Twelve impenetrable particles of unequal masses

Point particles of masses 1, 1, 6, 3, 6, 3, 3, 2, 3, 1, 2 and 1 keep that order in a hard box of length 1. H = −Σ(1/mᵢ)∂ᵢ², and ψ vanishes at every contact, so this is a billiard in a 12-simplex. Bound its ground energy E, in units of π².

Bounds are rounded outwards (lower ones down, upper ones up). Percentages come from the printed bounds.

Equal masses m are free fermions with E = 650/m, and adding mass lowers E, so 325/3 ≤ E ≤ 650.

Let s₀, …, s₁₂ be the gaps. Their product φ is positive, and its local energy Hφ/φ, whose minimum is a lower bound (Barta), is 2/(s₀s₁) + 2/(s₁s₂) + 1/(3s₂s₃) + 2/(3s₃s₄) + 1/(3s₄s₅) + 2/(3s₅s₆) + 2/(3s₆s₇) + 1/(s₇s₈) + 2/(3s₈s₉) + 2/(s₉s₁₀) + 1/(s₁₀s₁₁) + 2/(s₁₁s₁₂). Apply AM–GM with the weights (7, 6, 2, 5, 2, 4, 3, 5, 3, 7, 3, 8)/55. The resulting monomial is least at s = (7, 13, 8, 7, 7, 6, 7, 8, 8, 10, 10, 11, 8)/110, so π²E ≥ 8×55³/(6¹⁵·7⁴²·8⁴⁰·9⁶·10²⁵·11¹¹·12⁸·13¹³·15⁵)^(1/55), or E ≥ 209.6.

Dropping the kinetic energy of every (k + 1)-th particle turns it into a wall that may stand anywhere. A block between walls costs e/length², and by Hölder the blocks together cost at least (Σ∛e)³. Unequal blocks are triangles and tetrahedra, certified by finite elements. Their e and all cube roots are rounded down.

k | frozen particles | blocks' masses and e | cost
1 | 1, 3, 5, 7, 9, 11 | (1) 1; (3) 1/3; (3) 1/3; (2) 1/2; (1) 1; (1) 1 | (1 + 0.693 + 0.693 + 0.793 + 1 + 1)³ ≥ 138.9
1 | 2, 4, 6, 8, 10, 12 | (1) 1; (6) 1/6; (6) 1/6; (3) 1/3; (3) 1/3; (2) 1/2 | (1 + 0.550 + 0.550 + 0.693 + 0.693 + 0.793)³ ≥ 78.34
2 | 1, 4, 7, 10 | (1, 6) 2.475; (6, 3) 1.214; (2, 3) 2.062; (2, 1) 3.643 | (1.352 + 1.066 + 1.272 + 1.538)³ ≥ 142.8
2 | 2, 5, 8, 11 | (1) 1; (6, 3) 1.214; (3, 3) 5/3; (3, 1) 3.111; (1) 1 | (1 + 1.066 + 1.185 + 1.459 + 1)³ ≥ 186.1
2 | 3, 6, 9, 12 | (1, 1) 5; (3, 6) 1.214; (3, 2) 2.062; (1, 2) 3.643 | (1.709 + 1.066 + 1.272 + 1.538)³ ≥ 174.2
3 | 1, 5, 9 | (1, 6, 3) 6.416; (3, 3, 2) 5.427; (1, 2, 1) 11.72 | (1.858 + 1.757 + 2.271)³ ≥ 203.9
3 | 2, 6, 10 | (1) 1; (6, 3, 6) 2.964; (3, 2, 3) 5.325; (2, 1) 3.643 | (1 + 1.436 + 1.746 + 1.538)³ ≥ 187.1
3 | 3, 7, 11 | (1, 1) 5; (3, 6, 3) 3.907; (2, 3, 1) 8.346; (1) 1 | (1.709 + 1.575 + 2.028 + 1)³ ≥ 251.4
3 | 4, 8, 12 | (1, 1, 6) 8.718; (6, 3, 3) 3.752; (3, 1, 2) 7.924 | (2.058 + 1.553 + 1.993)³ ≥ 175.9

Each particle moves in k of its k + 1 rows, so E ≥ 138.9 + 78.34 ≥ 217.2, E ≥ (142.8 + 186.1 + 174.2)/2 ≥ 251.5 and E ≥ (203.9 + 187.1 + 251.4 + 175.9)/3 ≥ 272.7. From above, try Πsᵃ, with a power a for each gap.

gap | adjacent Σ1/m | a | Σ(1/m)/(2a − 1) | mean s
s₀ | 1 | 3/2 | 1/2 | 4/52.5 = 0.076
s₁ | 1 + 1 = 2 | 2 | 2/3 | 5/52.5 = 0.095
s₂ | 1 + 1/6 = 7/6 | 3/2 | 7/12 | 4/52.5 = 0.076
s₃ | 1/6 + 1/3 = 1/2 | 5/4 | 1/3 | 3.5/52.5 = 0.067
s₄ | 1/3 + 1/6 = 1/2 | 5/4 | 1/3 | 3.5/52.5 = 0.067
s₅ | 1/6 + 1/3 = 1/2 | 5/4 | 1/3 | 3.5/52.5 = 0.067
s₆ | 1/3 + 1/3 = 2/3 | 5/4 | 4/9 | 3.5/52.5 = 0.067
s₇ | 1/3 + 1/2 = 5/6 | 3/2 | 5/12 | 4/52.5 = 0.076
s₈ | 1/2 + 1/3 = 5/6 | 3/2 | 5/12 | 4/52.5 = 0.076
s₉ | 1/3 + 1 = 4/3 | 7/4 | 8/15 | 4.5/52.5 = 0.086
s₁₀ | 1 + 1/2 = 3/2 | 7/4 | 3/5 | 4.5/52.5 = 0.086
s₁₁ | 1/2 + 1 = 3/2 | 7/4 | 3/5 | 4.5/52.5 = 0.086
s₁₂ | 1 | 3/2 | 1/2 | 4/52.5 = 0.076

With Σ(2a + 1) = 52.5 and the fourth column's sum, Dirichlet's integral gives π²E ≤ 51.5×50.5×(1127/180)/4. A polynomial factor improves on it:

degree | terms | E ≤ | excess over 272.7 | time
0 | 1 | 412.5 | 51% | 10 ms
1 | 13 | 408.4 | 50% | 10 ms
2 | 91 | 377.2 | 38% | 30 ms
3 | 455 | 368.8 | 35% | 0.6 s

So 272.7 ≤ E ≤ 368.8, where the lower bound is that of k = 3. The last trial state has the mean gaps (0.078, 0.099, 0.081, 0.062, 0.062, 0.062, 0.068, 0.073, 0.074, 0.086, 0.089, 0.089, 0.077).